Density-matrix bounds for PNP⁻ as the P1–N bond stretches, (8e, 8o)

The model geometry is linear, with these bond lengths in Å: each P–N 1.58. From there P1–N is set to r = 1.3, 1.58, 1.9, 2.3, 2.7, 3.2 and 4 Å, the pieces moving rigidly. At each point H is the Coulomb Hamiltonian of 8 electrons in the 8 natural orbitals of a ¹A₁ CASSCF/cc-pVDZ solution, with 15 inner orbitals (9 a₁, 3 b₁, 3 b₂) kept full. This finite model is defined by its integrals in double precision, and its lower bounds say nothing about the continuum.

Orbitals at 1.58 Å (C2v labels; main atomic weights):
1 (a₁): σ(P–N); N 2s 65%, P 3p 33%
2 (a₁): σ(P–N); N 2p 63%, P 3p 36%
3 (b₁), 4 (b₂): π(P–N); N 2p 63%, P 3p 36%
5 (b₁), 6 (b₂): π*(P–N); P 3p 54%, N 2p 34%, non-valence 12%
7 (a₁): σ*(P–N); P 3p 50%, N 2p 31%
8 (a₁): σ*(P–N); P 3p 54%, N 2s 27%, non-valence 13%

E(r) is H's lowest singlet eigenvalue, in millihartree (mEh) from −735.855 hartree. The correlation energy will mean its depth below the restricted Hartree–Fock solution of H that is reached from Φ, the closed-shell determinant of these orbitals with most weight in that state. How do the lower bounds hold up along this path, and do MP2 or coupled cluster fall below them?

Energy bounds are rounded outwards (lower ones down, upper ones up), and MP2, CCSD and CCSD(T) energies towards E. The bounds' gaps, and the percentages that follow, come from the printed numbers.

⟨H⟩ is linear in the one- and two-electron density matrices (the moments), so its minimum under conditions that every state obeys is a lower bound, here certified in interval arithmetic. The minimizing moments are called the optimum. With annihilators a, occupations n = a†a and their total N, ⟨B†B⟩ ≥ 0 for any linear combination B of monomials aa (D), a†a† (Q) or a†a (G). For aaa (T1) or a†aa (T2), the three-electron terms cancel in ⟨B†B + BB†⟩ ≥ 0. The moments are spin-invariant, and obey the sum rules ⟨X(N − 8)⟩ = ⟨XS_z⟩ = 0 for X = 1 or a†a.

Full CI gives the trial state Ψ (¹A₁), which is numerically exact, so the gaps below are the lower bounds' own slack.
r | natural occupations | weight of Φ | correlation energy | E ≤
1.3 Å | 1.99 1.98 1.97 1.97 0.03 0.03 0.02 0.01 | 0.95 | 116 | −10.477
1.58 Å | 1.98 1.98 1.96 1.96 0.04 0.04 0.02 0.02 | 0.94 | 134 | −134.049
1.9 Å | 1.98 1.96 1.93 1.93 0.07 0.07 0.03 0.02 | 0.91 | 155 | −103.404
2.3 Å | 1.98 1.97 1.92 1.92 0.08 0.08 0.03 0.02 | 0.90 | 165 | −54.486
2.7 Å | 1.98 1.97 1.91 1.91 0.09 0.09 0.03 0.01 | 0.89 | 171 | −37.048
3.2 Å | 1.98 1.96 1.91 1.91 0.10 0.10 0.04 0.01 | 0.89 | 173 | −31.046
4 Å | 1.98 1.96 1.90 1.90 0.10 0.10 0.04 0.01 | 0.89 | 173 | −30.155

Lower bounds, with each gap as a share of the correlation energy:
r | DQ | DQG | DQG+T1 | DQG+T1+T2
1.3 Å | −825 (702%) | −19.47 (7.8%) | −13.91 (3.0%) | −10.860 (0.33%)
1.58 Å | −1103 (723%) | −145.53 (8.6%) | −138.86 (3.6%) | −134.661 (0.46%)
1.9 Å | −1202 (709%) | −121.62 (12%) | −110.57 (4.6%) | −104.511 (0.71%)
2.3 Å | −1183 (684%) | −70.73 (9.8%) | −62.12 (4.6%) | −55.771 (0.78%)
2.7 Å | −1122 (634%) | −52.44 (9.0%) | −45.36 (4.9%) | −38.503 (0.85%)
3.2 Å | −1099 (617%) | −46.11 (8.7%) | −39.59 (4.9%) | −32.575 (0.88%)
4 Å | −1089 (612%) | −45.02 (8.6%) | −38.69 (4.9%) | −31.696 (0.89%)
mean seconds | 0.1 | 0.2 | 0.4 | 2.4

Next is the DQG optimum, uncertified. An eigenvalue is the least value of a condition's mean square over B with coefficients of norm 1 (– if above −10⁻⁵).
r | DQG gap | largest difference from Ψ's occupations | T1 eigenvalue | T2 eigenvalue | gap closed by T1
1.3 Å | 8.993 | 0.0037 | −0.0053 | −0.0071 | 62%
1.58 Å | 11.481 | 0.0063 | −0.0080 | −0.0097 | 58%
1.9 Å | 18.216 | 0.012 | −0.011 | −0.015 | 61%
2.3 Å | 16.244 | 0.012 | −0.0098 | −0.014 | 53%
2.7 Å | 15.392 | 0.015 | −0.0088 | −0.012 | 46%
3.2 Å | 15.064 | 0.016 | −0.0086 | −0.011 | 43%
4 Å | 14.865 | 0.016 | −0.0085 | −0.011 | 43%

At 1.58 Å, Ψ has the leading weights |22220000⟩ 0.937, |22111100⟩ 0.012, |22022000⟩ 0.0083 (digits are occupations of that point's natural orbitals, in order). The DQG optimum violates T2, for example on orbitals 1, 2 [σ(P–N)] and 7, 8 [σ*(P–N)]. Take B₁ = a†₁↓a₈↑a₂↑ and B₂ = a†₁↓a₇↑a₁↑ (braces are anticommutators).
rounded mean of | Ψ | DQG
{B₁†, B₁} = (1−n₁↓)n₂↑n₈↑ + n₁↓(1−n₂↑)(1−n₈↑) = n₁↓ − n₁↓n₂↑ − n₁↓n₈↑ + n₂↑n₈↑ | 0.0111 | 0.0075
{B₂†, B₂} = n₁↑(1−n₁↓)n₇↑ + (1−n₁↑)n₁↓(1−n₇↑) | 0.0080 | 0.0040
{B₁†, B₂} = [(1−n₁↓) + n₁↓]a†₂↑a†₈↑a₇↑a₁↑ = a†₂↑a†₈↑a₇↑a₁↑ | −0.0081 | −0.0078
In the last column the cross term's size exceeds the Cauchy–Schwarz limit √(0.0075×0.0040) = 0.0055. For B = B₁ + B₂, ⟨B†B + BB†⟩ = 0.0075 + 0.0040 − 2×0.0078 = −0.0041, against 0.0029 in Ψ. Alone, this 2×2 block gives E ≥ −145.20, closing 2.9% of the gap.

That optimum also violates T1, for example on orbitals 1 [σ(P–N)], 3 [π(P–N)] and 5 [π*(P–N)]. Take B₁ = a₃↑a₁↓a₁↑ and B₂ = a₅↓a₅↑a₃↑.
rounded mean of | Ψ | DQG
{B₁†, B₁} = n₁↑n₁↓n₃↑ + (1−n₁↑)(1−n₁↓)(1−n₃↑) = 1 − n₁↑ − n₁↓ − n₃↑ + n₁↑n₁↓ + n₁↑n₃↑ + n₁↓n₃↑ | 0.9642 | 0.9684
{B₂†, B₂} = n₃↑n₅↑n₅↓ + (1−n₃↑)(1−n₅↑)(1−n₅↓) | 0.0013 | 0.0012
{B₁†, B₂} = [n₃↑ + (1−n₃↑)]a†₁↑a†₁↓a₅↓a₅↑ = a†₁↑a†₁↓a₅↓a₅↑ | −0.0267 | −0.0580
In the last column the cross term's size exceeds the Cauchy–Schwarz limit √(0.9684×0.0012) = 0.0341. For B = B₁ + 12B₂, ⟨B†B + BB†⟩ = 0.9684 + 144×0.0012 − 24×0.0580 = −0.2508, against 0.5106 in Ψ. Alone, this 2×2 block gives E ≥ −145.51, closing 0.2% of the gap.

At 1.9 Å, where the DQG gap is largest in mEh, Ψ has the leading weights |22220000⟩ 0.907, |22202000⟩ 0.018, |22020200⟩ 0.016. The DQG optimum violates T2, for example on orbitals 3 [π(P1–N)], 4 [π(P2–N)], 5 [π*(P2–N)] and 6 [π*(P–N)]. Take B₁ = a†₃↓a₄↓a₄↑ and B₂ = a†₆↑a₅↑a₄↑.
rounded mean of | Ψ | DQG
{B₁†, B₁} = (1−n₃↓)n₄↑n₄↓ + n₃↓(1−n₄↑)(1−n₄↓) = n₃↓ − n₃↓n₄↑ − n₃↓n₄↓ + n₄↑n₄↓ | 0.0453 | 0.0570
{B₂†, B₂} = n₄↑n₅↑(1−n₆↑) + (1−n₄↑)(1−n₅↑)n₆↑ | 0.0039 | −0.0007
{B₁†, B₂} = [n₄↑ + (1−n₄↑)]a†₄↓a†₆↑a₅↑a₃↓ = a†₄↓a†₆↑a₅↑a₃↓ | −0.0090 | −0.0125
The last column's −0.0007 for B₂ is already impossible, and the cross term makes it worse. For B = B₁ + 3B₂, ⟨B†B + BB†⟩ = 0.0570 − 9×0.0007 − 6×0.0125 = −0.0243, against 0.0264 in Ψ. Alone, this 2×2 block gives E ≥ −121.44, closing 1.0% of the gap.

That optimum also violates T1, for example on orbitals 2 [σ(P1–N)], 6 [π*(P–N)] and 7 [σ*(P1–N)]. Take B₁ = a₇↑a₆↑a₂↓ and B₂ = a₇↑a₆↓a₂↑.
rounded mean of | Ψ | DQG
{B₁†, B₁} = n₂↓n₆↑n₇↑ + (1−n₂↓)(1−n₆↑)(1−n₇↑) = 1 − n₂↓ − n₆↑ − n₇↑ + n₂↓n₆↑ + n₂↓n₇↑ + n₆↑n₇↑ | 0.0080 | 0.0033
{B₂†, B₂} = n₂↑n₆↓n₇↑ + (1−n₂↑)(1−n₆↓)(1−n₇↑) | 0.0031 | −0.0008
{B₁†, B₂} = [n₇↑ + (1−n₇↑)]a†₂↓a†₆↑a₆↓a₂↑ = a†₂↓a†₆↑a₆↓a₂↑ | 0.0018 | 0.0034
The last column's −0.0008 for B₂ is already impossible, and the cross term makes it worse. For B = B₁ − B₂, ⟨B†B + BB†⟩ = 0.0033 − 0.0008 − 2×0.0034 = −0.0043, against 0.0075 in Ψ. Alone, this 2×2 block gives E ≥ −121.57, closing 0.3% of the gap.

At 4 Å, Ψ has the leading weights |22220000⟩ 0.886, |22111100⟩ 0.025, |22022000⟩ 0.023. The DQG optimum violates T1, for example on orbitals 1 [mainly s (σ)], 3 [π(P2–N)] and 5 [π*(P2–N)]. Take B₁ = a₃↑a₁↓a₁↑ and B₂ = a₅↓a₅↑a₃↑.
rounded mean of | Ψ | DQG
{B₁†, B₁} = n₁↑n₁↓n₃↑ + (1−n₁↑)(1−n₁↓)(1−n₃↑) = 1 − n₁↑ − n₁↓ − n₃↑ + n₁↑n₁↓ + n₁↑n₃↑ + n₁↓n₃↑ | 0.9410 | 0.9412
{B₂†, B₂} = n₃↑n₅↑n₅↓ + (1−n₃↑)(1−n₅↑)(1−n₅↓) | 0.0033 | 0.0020
{B₁†, B₂} = [n₃↑ + (1−n₃↑)]a†₁↑a†₁↓a₅↓a₅↑ = a†₁↑a†₁↓a₅↓a₅↑ | −0.0420 | −0.0653
In the last column the cross term's size exceeds the Cauchy–Schwarz limit √(0.9412×0.0020) = 0.0434. For B = B₁ + 10B₂, ⟨B†B + BB†⟩ = 0.9412 + 100×0.0020 − 20×0.0653 = −0.1648, against 0.4310 in Ψ. Alone, this 2×2 block gives E ≥ −45.00, closing 0.1% of the gap.

MP2, CCSD (iterated from the CISD amplitudes) and CCSD(T) are floating-point values for the same H, on the restricted Hartree–Fock solution that Φ relaxes to. A value below a lower bound is marked with the first rung that shows it. Unmarked values lie above E.
r | HOMO–LUMO gap (hartree) | MP2 | CCSD | CCSD(T)
1.3 Å | 0.98 | −12.6 < DQG+T1+T2 | −9.48 | −9.68
1.58 Å | 0.81 | −140.9 < DQG+T1 | −132.37 | −132.74
1.9 Å | 0.64 | −111.6 < DQG+T1 | −100.9 | −101.3
2.3 Å | 0.61 | −70.4 < DQG+T1 | −50.6 | −51.7
2.7 Å | 0.59 | −53.5 < DQG | −32.5 | −33.9
3.2 Å | 0.58 | −47.5 < DQG | −26.2 | −27.7
4 Å | 0.58 | −46.5 < DQG | −25.4 | −26.8
MP2 is below this H's exact energy at 1.3 Å, 1.58 Å, 1.9 Å, 2.3 Å, 2.7 Å, 3.2 Å and 4 Å, at 2.7 Å by at least −38.503 − (−53.5) = 14.997 mEh (8.8% of the correlation energy).

One point's lower bound and another's upper bound enclose E(4 Å) − E(1.58 Å), which the trial energies put at 103.894.
conditions | at least | at most | width over that
DQG | −45.02 − (−134.049) = 89.029 | −30.155 − (−145.53) = 115.375 | 25%
DQG+T1 | −38.69 − (−134.049) = 95.359 | −30.155 − (−138.86) = 108.705 | 13%
DQG+T1+T2 | −31.696 − (−134.049) = 102.353 | −30.155 − (−134.661) = 104.506 | 2.1%
DQG proves that 1.58 Å is the lowest of these points in this orbital space, whereas DQ cannot rule out 1.3 Å, 1.9 Å, 2.3 Å, 2.7 Å, 3.2 Å or 4 Å.